The first electron miniband of a GaAs/AlGaAs superlattice with six layers in 22 nm

At zero in-plane momentum, an electron's envelope u(z) has H = −(d/dz) p (d/dz) + V, with p = (38.1/m) meV nm² for a relative mass m. These model layers repeat without end:

layer | material | d (nm) | V (meV) | m
1 | Al0.3Ga0.7As | 2.5 | 250 | 0.092
2 | GaAs | 4 | 0 | 0.067
3 | Al0.4Ga0.6As | 2 | 330 | 0.1
4 | GaAs | 6 | 0 | 0.067
5 | Al0.3Ga0.7As | 2.5 | 250 | 0.092
6 | GaAs | 5 | 0 | 0.067

Enclose miniband 1 for all Bloch vectors, in meV.

All bounds are rounded outwards (lower ones down, upper ones up). Widths, gaps and percentages come from the printed bounds.

A free (Neumann) cut lets u jump, so it can only lower the levels. A hard (Dirichlet) one forces u = 0, and can only raise them. Neither leaves any dependence on the Bloch vector. Cutting all six interfaces leaves boxes with levels V + p(jπ/d)², from j = 0 if free and j = 1 if hard. Here p ≈ 414.13, 568.7, 381.0, 568.7, 414.13, 568.7 and pπ²/d² ≈ 654.0, 350.8, 940.1, 155.9, 654.0, 224.5. Rounded outwards, the free levels start 0, 0 and the hard ones 156, 225.

Cutting through the middles of layers 1, 3 and 5 leaves three wells.

between layers | lowest free levels ≥ | lowest hard levels ≤
1 and 3 | 77.9 | 135.2
3 and 5 | 50.8, 205.8 | 78.4, 319.0
5 and 1 | 59.7 | 97.0

Sorted, these put miniband 1 in [50.8, 78.4] and miniband 2 above 59.7, which doesn't separate them.

Each level is certified by a count. A layer's solution with end values u and w gives ⟨H − E⟩ = a(u² + w²) − 2buw, where q = √(|E − V|/p), a = pq cot qd and b = pq/sin qd (hyperbolic if E < V). Adding these forms gives an exact Schur complement, a cyclic matrix in which neighbouring interfaces couple by −b (the last by +b if u is antiperiodic). So the levels below E number Σ ⌊qd/π⌋, over layers with E > V, plus that matrix's negative pivots (Wittrick–Williams).

By Floquet theory the bottom of miniband 1 is the first periodic level. At E = 57.1, with p and q unrounded in the later columns:

layer | E − V | q | qd | a | b
1 | −192.9 | 0.6825 | 1.706 | 301.907 | 106.124
2 | 57.1 | 0.3169 | 1.268 | 56.390 | 188.812
3 | −272.9 | 0.8463 | 1.693 | 345.058 | 122.842
4 | 57.1 | 0.3169 | 1.901 | −61.817 | 190.504
5 | −192.9 | 0.6825 | 1.706 | 301.907 | 106.124
6 | 57.1 | 0.3169 | 1.584 | −2.450 | 180.212

From the interface before layer 1, the diagonal is 299.457, 358.297, 401.448, 283.241, 240.090, 299.457 and the corner entry −180.212. These rounded entries have pivots 299, 321, 290, 231, 83.2, 1.4, of the same signs as the exact ones, so the count is 0 + 0 = 0 and the bottom is above 57.1.

The top of miniband 1 is the first antiperiodic level. At E = 59.4:

layer | E − V | q | qd | a | b
1 | −190.6 | 0.6784 | 1.696 | 300.51 | 106.65
2 | 59.4 | 0.3232 | 1.293 | 52.45 | 191.13
3 | −270.6 | 0.8428 | 1.686 | 343.94 | 123.26
4 | 59.4 | 0.3232 | 1.939 | −70.94 | 197.01
5 | −190.6 | 0.6784 | 1.696 | 300.51 | 106.65
6 | 59.4 | 0.3232 | 1.616 | −8.31 | 183.98

From the interface before layer 1, the diagonal is 292.20, 352.96, 396.39, 273.00, 229.57, 292.20 and the corner entry 183.98. These rounded entries have pivots 292, 314, 280, 219, 52.1, −2.4, of the same signs as the exact ones, so the count is 0 + 1 = 1 and the top is below 59.4.

Bisecting on the same count gives the levels for each choice of cut:

cut at | bottom ≥ | top ≤ | excess over the last row's width | time
every interface | 0 | 156 | 6927% | –
every barrier | 50.8 | 78.4 | 1143% | 0.1 s
middle of layer 1 only | 56.75 | 59.55 | 26% | 0.1 s on average
middle of layer 2 only | 57.03 | 59.70 | 20% | –
middle of layer 3 only | 54.31 | 63.54 | 316% | –
middle of layer 4 only | 55.4 | 71.6 | 630% | –
middle of layer 5 only | 55.1 | 67.4 | 454% | –
middle of layer 6 only | 56.24 | 61.31 | 128% | –
no cut | 57.13 | 59.35 | – | 34 ms

The free cut in layer 3 loses about 2.8 at the bottom. Adding γu² just after it and subtracting γu² just before it changes nothing in the uncut crystal, but makes the bound 56.23 at γ = 73, 57.12 at γ = 150 and 5.81 at γ = 290 meV nm. These γ are chosen from the uncut crystal's edge state, as about half, once and twice its p(du/dz)/u ≈ 145 there.

With no cut, the bottom is also at most 57.14 and the top at least 59.34, so the width lies in [2.20, 2.22]. Miniband 2 starts in [73.14, 73.15], so the gap above lies in [13.79, 13.81].